A donor in a square quantum well in a strong magnetic field

A unit charge sits at the origin, and the electron is kept to 0 < z < 2 by hard walls, with no image forces. In effective atomic units the nonrelativistic electron has H = ½(p + A)² − 25 − 1/r, with A = 25(−y, x, 0), so B = 50, and the lowest Landau level is at 0. In the 3D continuum, enclose E, the lowest level with L_z = −3.

Bounds, including those on constants and percentages, are rounded outwards (lower ones down, upper ones up), as are the least and greatest depths. Gaps and percentages come from the printed numbers.

Since 1/r ≤ 1/z, one-dimensional hydrogen gives E ≥ −1/2. Binding is measured from the empty well's lowest level, (1/8)π² ≈ 1.233701.

The Landau level n costs 50n. Let Vₙ(z) be the attraction's element between levels 0 and n. A unit charge at the origin has V₀ = 5·[(15 − 18ζ² + 12ζ⁴ − 8ζ⁶)g + 30ζ − 16ζ³ + 8ζ⁵]/48, with ζ = 5·|z| and g = √π exp(ζ²) erfc ζ. That peaks at (5/16)√(25π) ≤ 2.77, where (Vₙ/V₀)² = 1/16, 9/640 and 5/1024 for n = 1, 2, 3, and falls as 1/|z| − 0.08/|z|³. On n ≥ 1, a computed matrix norm gives 1/r ≤ 0.43n√B, so the attraction and E use at most 0.43/√50 + 1.2338/50 ≤ 0.086 of those levels' cost. Completing the square on them puts E between the lowest levels of the 1D wells V₀ and
  W = V₀ + Y/0.914,  Y = Σ Vₙχₙ over all n ≥ 1.
Freezing z gives χₙ = Vₙ/(50n), and Schur's test allows the smoothed χₙ = (50n + ½p_z²)⁻¹Vₙ, taken on the whole line. The table's Y is summed from unrounded Vₙ.
z | axial attraction | V₀ | V₁ | V₂ | frozen Y | smoothed Y
0 | ∞ | 2.77 | 0.692 | 0.33 | 0.011 | 0.0095
0.1 | 10.0 | 2.64 | 0.605 | 0.26 | 0.0082 | 0.0074
0.2 | 5.00 | 2.37 | 0.442 | 0.16 | 0.0042 | 0.0042
0.4 | 2.50 | 1.81 | 0.206 | 0.048 | 8.7e-4 | 9.8e-4
0.8 | 1.25 | 1.12 | 0.0530 | 0.0055 | 5.6e-5 | 6.4e-5
2 | 0.500 | 0.490 | 0.00465 | 1.0e-4 | 4.3e-7 | 4.5e-7

The nodes of u″ = −q²u, q² = 2(depth + ε), count the levels below ε. Take ε = 0.1 with the frozen W's greatest depth in each step, and ε = 0.24 with V₀'s least. Start from u(0) = 0, and carry q and u′/u unrounded.
z | greatest | q | final u′/u | least | q | final u′/u
0 to 0.23 | 2.79 | 2.40 | 3.90 | 2.27 | 2.24 | 3.96
0.23 to 0.33 | 2.29 | 2.19 | 2.44 | 1.98 | 2.11 | 2.50
0.33 to 0.41 | 2 | 2.05 | 1.76 | 1.78 | 2.01 | 1.81
0.41 to 0.49 | 1.79 | 1.94 | 1.27 | 1.6 | 1.92 | 1.32
0.49 to 0.56 | 1.61 | 1.85 | 0.947 | 1.46 | 1.84 | 0.989
0.56 to 0.64 | 1.47 | 1.77 | 0.644 | 1.33 | 1.77 | 0.682
0.64 to 0.71 | 1.34 | 1.70 | 0.423 | 1.23 | 1.71 | 0.453
0.71 to 0.79 | 1.24 | 1.64 | 0.200 | 1.13 | 1.66 | 0.225
0.79 to 0.88 | 1.14 | 1.57 | −0.0240 | 1.03 | 1.59 | −0.00543
0.88 to 0.97 | 1.04 | 1.51 | −0.231 | 0.952 | 1.54 | −0.221
0.97 to 1.08 | 0.955 | 1.45 | −0.477 | 0.868 | 1.49 | −0.479
1.08 to 1.18 | 0.872 | 1.39 | −0.707 | 0.801 | 1.44 | −0.724
1.18 to 1.3 | 0.804 | 1.34 | −1.01 | 0.734 | 1.40 | −1.05
1.3 to 1.5 | 0.737 | 1.29 | −1.71 | 0.642 | 1.33 | −1.80
1.5 to 2 | 0.645 | 1.22 | −122 | 0.49 | 1.21 | 90.3 (after a node)
With 0 and 1 nodes, 0.1 ≤ E ≤ 0.24.

With fine steps, and χ₁ to χ_N smoothed and used in the trial f(z)(|0⟩ + Σχₙ|n⟩):
N | lower | upper | gap/binding | seconds
0 | 0.16954 | 0.16991 | 0.035% | 0.09
1 | 0.16953 | 0.16971 | 0.017% | 0.08
3 | 0.16953 | 0.16970 | 0.016% | 0.08
10 | 0.16953 | 0.16970 | 0.016% | 0.1
Relative gaps use the electron's binding energy at the best upper bound, 1.064001. The adiabatic approximation, which keeps V₀ alone, has its level between 0.16983 and 0.16991. So the fine steps account for a gap of at most 0.0076%, and that approximation misses between 0.012% and 0.035% of the binding. The binding energy is overstated 1.63 times by 1/r ≤ 1/z.

The adiabatic state has ⟨V₀⟩ ≈ 1.10, ⟨z⟩ ≈ 0.93 and √⟨z²⟩ ≈ 0.997 (uncertified), and rms distance from the axis √(8/50) ≈ 0.400.

Varying B:
B | lower | upper
50 | 0.16953 | 0.16970
150 | 0.04149 | 0.04161
350 | −0.02420 | −0.02408
750 | −0.06348 | −0.06336
1500 | −0.08696 | −0.08684